Jaynes–Cummings–Hubbard model on the triangular lattice at filling 2

Each site of the infinite triangular lattice holds any number of photons a, and one two-level atom with lowering operator σ, so that n = a†a + σ†σ counts excitations. A site has 6 neighbours.
H = −Σ_⟨ij⟩ K_ij + Σ u_i, with K_ij = a_i†a_j + h.c. and u = −100(a†σ + σ†a).
Bound e, the lowest energy per site at mean density ⟨n⟩ = 2.

Bounds and percentage ranges are rounded outwards (lower ends down, upper ends up). Gaps and other percentages come from the printed numbers.

Anderson's bound writes H as a sum of overlapping cluster Hamiltonians h, each at least its lowest level. A chemical potential handles the density: replacing u by v = u + 40n shifts e by 80. Each h conserves N = Σ n, so small N can be diagonalized (levels at or near the minimum are rounded down, to certified floors). For the tail of large N, h is bounded by a sum of one-site floors, since ±K_ij ≤ n_i + n_j, and a tangent to the lower polariton, −100√n, gives u ≥ −103 − (2500/103)n.
A bond has h = −K₁₂ + (1/6)(v₁ + v₂). For N = 0…7 the lowest levels are 0, −10.507, −20.148, −21.795, −22.5218, −22.481, −21.898, −20.902. For whole n the floor is (167/103)n − 103/6 ≥ 1.6n − 103/6 on each end, so h ≥ 1.6N − 103/3, which is at least −21.5334 from N = 8 on. So e ≥ −80 + 3 × (−22.5218) ≥ −147.566.

Trial states bound e from above. The best Gutzwiller product of one-site states that was found has probabilities P(0), P(1), … ≈ 0.001, 0.254, 0.521, 0.194, 0.028, 0.002, <0.001, … with |⟨a⟩| = 1.11 and |⟨σ⟩| = 0.39. From its unrounded amplitudes, on-site energy −138.6988 and hopping −7.3635 give e ≤ −146.062. Products of clusters of 2 sites, holding 1/6 of the bonds, give −146.077. Those of 3 sites, holding 1/3 of the bonds, give −146.095.

In the table, a cluster's bonds first have equal weights within a class, each with its share of its ends. Then each u, n and bond gets its own weight. The chemical potential is optimized for every entry. Sectors up to the listed N are certified one by one, on symmetric states, which hold the lowest level by Perron–Frobenius. Gaps from the reweighted bounds to −146.095 are relative to T = 7.37, the size of the hopping energy in the cluster product.
clusters | sites | N ≤ | states in the largest sector | e ≥ (equal) | e ≥ (reweighted) | gap | seconds
bonds | 2 | 18 | 37 | −147.566 | −147.566 | 20% | 0.09
pairs of adjacent bonds | 3 | 19 | 742 | −147.031 | −147.005 | 12% | 3
triangles | 3 | 13 | 126 | −146.993 | −146.993 | 12% | 0.3
two triangles on one bond | 4 | 25 | 11076 | −146.752 | −146.741 | 8.8% | 9

Once averaged over the lattice's symmetries, a state has the same ⟨n⟩, ⟨u⟩ and ⟨K⟩ throughout each class, and reweighting exploits that. The optimum of the equally weighted two triangles on one bond has these uncertified averages:
part | averages | its best share of the class's u or K
α: 2 sites of degree 2 | ⟨n⟩ = 2.00, ⟨u⟩ = −139.17 | 0.27
β: 2 sites of degree 3 | ⟨n⟩ = 2.00, ⟨u⟩ = −139.01 | 0.73
4 bonds α–β | ⟨K⟩ = 2.56 | 0.68
1 bond β–β | ⟨K⟩ = 2.56 | 0.32
After reweighting, ⟨u⟩ = −139.06 on sites and ⟨K⟩ = 2.56 on bonds. Leaving the weights of n, of u or of the bonds unoptimized gives −146.752, −146.752 or −146.748. With all weights free, also making equivalent sites agree on every P(n) up to n = 5 gives −146.739. At the reweighted optimum (−146.741) the 4-site cluster has N = 8, and P(n) ≈ 0.001, 0.225, 0.565, 0.192, 0.017, <0.001, … on a site of degree 3, against 0.001, 0.252, 0.524, 0.194, 0.027, 0.002, <0.001, … in the cluster product. Thus −146.739 ≤ e ≤ −146.095, and the Gutzwiller bound is too high by 0.44% to 9.2% of T.

With the hopping scaled by s, using reweighted triangles:
s | e ≥ | Gutzwiller e ≤
1/4 | −141.932 | −141.470
1/2 | −143.326 | −142.631
3/4 | −145.089 | −144.268
5/4 | −148.969 | −147.936
3/2 | −150.991 | −149.864
2 | −155.129 | −153.828
As e is concave in s, the true hopping energy at s = 1 is at least (−155.129 + 146.095)/1 = −9.034 and at most (−146.095 + 141.932)/0.75 < −5.550.